An acceptor in a cubic valence band

The Luttinger parameters are γ₁ = 1, γ₂ = 0.3 and γ₃ = 0.1. With spin-3/2 matrices J, in effective atomic units, H = 0.875p² − 0.3Σ_a p_a²J_a² − 0.1Σ_(a<b) p_ap_b(J_aJ_b + J_bJ_a) − 1/r. Enclose E, the lowest level with F_z = L_z + J_z ≡ 1/2 mod 4 and even parity, in the 3D continuum.

Bounds, including intermediate ones, are rounded outwards (lower ones down, upper ones up), and each ε up to which W ≥ 0 is proved is rounded down; even an exact value may get a small safety margin. Gaps and percentages come from the printed numbers.

The bands' inverse masses are 0.4 and 1.6 along [001], and 0.8 and 1.2 along [111]. The kinetic energy is ½p·Gp for a 12×12 matrix G, whose symmetric choice has eigenvalues 0.2315 (×4), 0.7 (×2), 1.468 (×4) and 1.9 (×2). The momenta commute, so 0.2iε_abc J_c can be added to G_ab for free, which makes them 0.4 (×6), 1.2 (×4) and 2.4 (×2).

The kinetic energy is at least 0.1995p², and the sector's lowest Coulomb level has n = 1, so E ≥ −1/(2·0.399·1²) ≥ −1.2532. From above, the trial function e^(−λr) with nℓ, m, spin = 1s, 0, 1/2 has ⟨H⟩ = 0.5λ² − λ, and λ = 1 gives E ≤ −0.5.

To prove E ≥ ε, show that H − ε has no negative eigenvalue. For a share t of the kinetic energy, write H − ε = [t(p² + λ²)/2 − 1/r] + W. The bracket is diagonal in the Sturmians, which are Coulomb functions with the common exponent λ and ⟨1/r⟩ = 1. Its entries are tλn − 1, with n = radial nodes + ℓ + 1, so only the first few are negative. W is a sum of squares ‖Xψ‖². Projecting each Xψ on a few Sturmians can only lower it, and leaves a finite matrix (Bazley–Fox).

Take t = 0.39, λ = 1.9 and ε = −0.704, so that W = ½p·(G − 0.39)p + 0.00005. Drop the last term, which is positive. Let c₁ to c₈ be ψ's coefficients on (nℓ, m, spin) = (1s, 0, 1/2), (2s, 0, 1/2), (3s, 0, 1/2), (3d, 2, −3/2), (3d, 1, −1/2), (3d, 0, 1/2), (3d, −1, 3/2), (3d, −2, −3/2). The bracket is nonnegative on all others, and on these it gives
  −0.259c₁² + 0.482c₂² + 1.223c₃² + 1.223c₄² + 1.223c₅² + 1.223c₆² + 1.223c₇² + 1.223c₈².
Projected on n ≤ 2, the term in p·(G − t)p adds
  0.4346(c₁ − (√3/3)c₃ + (80√3/183)c₄ − (20√6/61)c₆ + (40√3/183)c₇ + (40√3/183)c₈)²
  + 0.9003(c₄ − 0.3655c₅ + 0.5920c₆ − 0.1384c₇ − 0.1384c₈)²
  + 0.6492(c₅ − 0.05834c₆ + 0.4368c₇ − 0.07015c₈)²
  + 0.2664(c₆ − 0.1736c₇ + 1.267c₈)²
  + 0.3681(c₇ − 0.002823c₈)²
  + 0.06898(c₈)².
The sum has the diagonal 0.176, 0.482, 1.37, 2.37, 1.99, 2.09, 1.80, 1.80. Eliminating c₈ down to c₁ gives the pivots 1.80, 1.80, 2.04, 1.92, 2.29, 1.32, 0.482, 0.0090. With no negative pivots, E ≥ −0.704.

Now every square is projected on n ≤ N + 1 and ℓ ≤ max ℓ + 1. The upper bound is Rayleigh–Ritz's on n ≤ N, with its own λ, and both are checked in interval arithmetic.
N | max ℓ | functions | λ | t | lower | upper | gap/binding | seconds, given λ
1 | 0 | 1 | 1.9 | 0.38 | −0.71 | −0.500 | 0.35 | 0.08
2 | 1 | 2 | 1.8 | 0.39 | −0.681 | −0.500 | 0.30 | 0.1
3 | 2 | 8 | 1.8 | 0.38 | −0.619 | −0.583 | 0.060 | 0.1
5 | 4 | 29 | 1.8 | 0.37 | −0.6036 | −0.5938 | 0.016 | 0.1
7 | 5 | 59 | 1.8 | 0.36 | −0.5993 | −0.5947 | 0.0077 | 0.1
10 | 6 | 156 | 1.8 | 0.36 | −0.5970 | −0.59538 | 0.0027 | 0.2
14 | 7 | 268 | 1.8 | 0.36 | −0.59610 | −0.59547 | 0.0011 | 0.5
20 | 8 | 640 | 1.8 | 0.36 | −0.59573 | −0.59550 | 3.9e-4 | 2
The binding energy obeys 0.59550 ≤ −E ≤ 0.59573, and relative gaps use its lower end. The earlier lower bounds fall short of the best upper one by 110% (G's least eigenvalue) and 18% (the worked projection).

Keeping only the lowest angular momenta, at N = 14 and the same λ, with t searched afresh:
max ℓ | its weight in ψ at N = 20 (uncertified) | lower | upper
0 | 0.9193 | −0.645 | −0.499
2 | 0.0779 | −0.5983 | −0.5905
4 | 0.0027 | −0.59623 | −0.59508

At N = 14 and λ = 1.8, a small t leaves more Sturmians with tλn < 1, and a large t makes W ≥ 0 fail sooner:
t | 1/(tλ) | W ≥ 0 is proved up to ε = | lower
0.04 | 13.9 | −0.0648 | none found
0.09 | 6.17 | −0.1458 | −0.6010
0.2 | 2.78 | −0.3240 | −0.5970
0.36 | 1.54 | −0.5832 | −0.59610
0.37 | 1.50 | −0.5994 | −0.59941

The best Ritz function's moments (uncertified), with the first trial's in brackets, are ⟨1/r⟩ ≈ 1.19 (1.00), ⟨r⟩ ≈ 1.30 (1.50), ⟨p²⟩ ≈ 1.68 (1.00), ⟨J_z⟩ ≈ 0.432 (0.500) and ⟨J_z²⟩ ≈ 0.338 (0.250).

Other levels, bounded the same way:
sector | level | lower | upper | level − E ≥ | ≤
F_z ≡ 3/2 mod 4, even | 1 | −0.59581 | −0.59548 | −0.00031 | 0.00025
F_z ≡ 3/2 mod 4, odd | 1 | −0.20181 | −0.20179 | 0.39369 | 0.39394
F_z ≡ 1/2 mod 4, odd | 1 | −0.20181 | −0.20179 | 0.39369 | 0.39394

Varying a factor on γ₂ and γ₃:
factor | binding at least | at most
0.3 | 0.50691 | 0.50711
0.6 | 0.52932 | 0.52953
0.9 | 0.57350 | 0.57377
1 | 0.59550 | 0.59573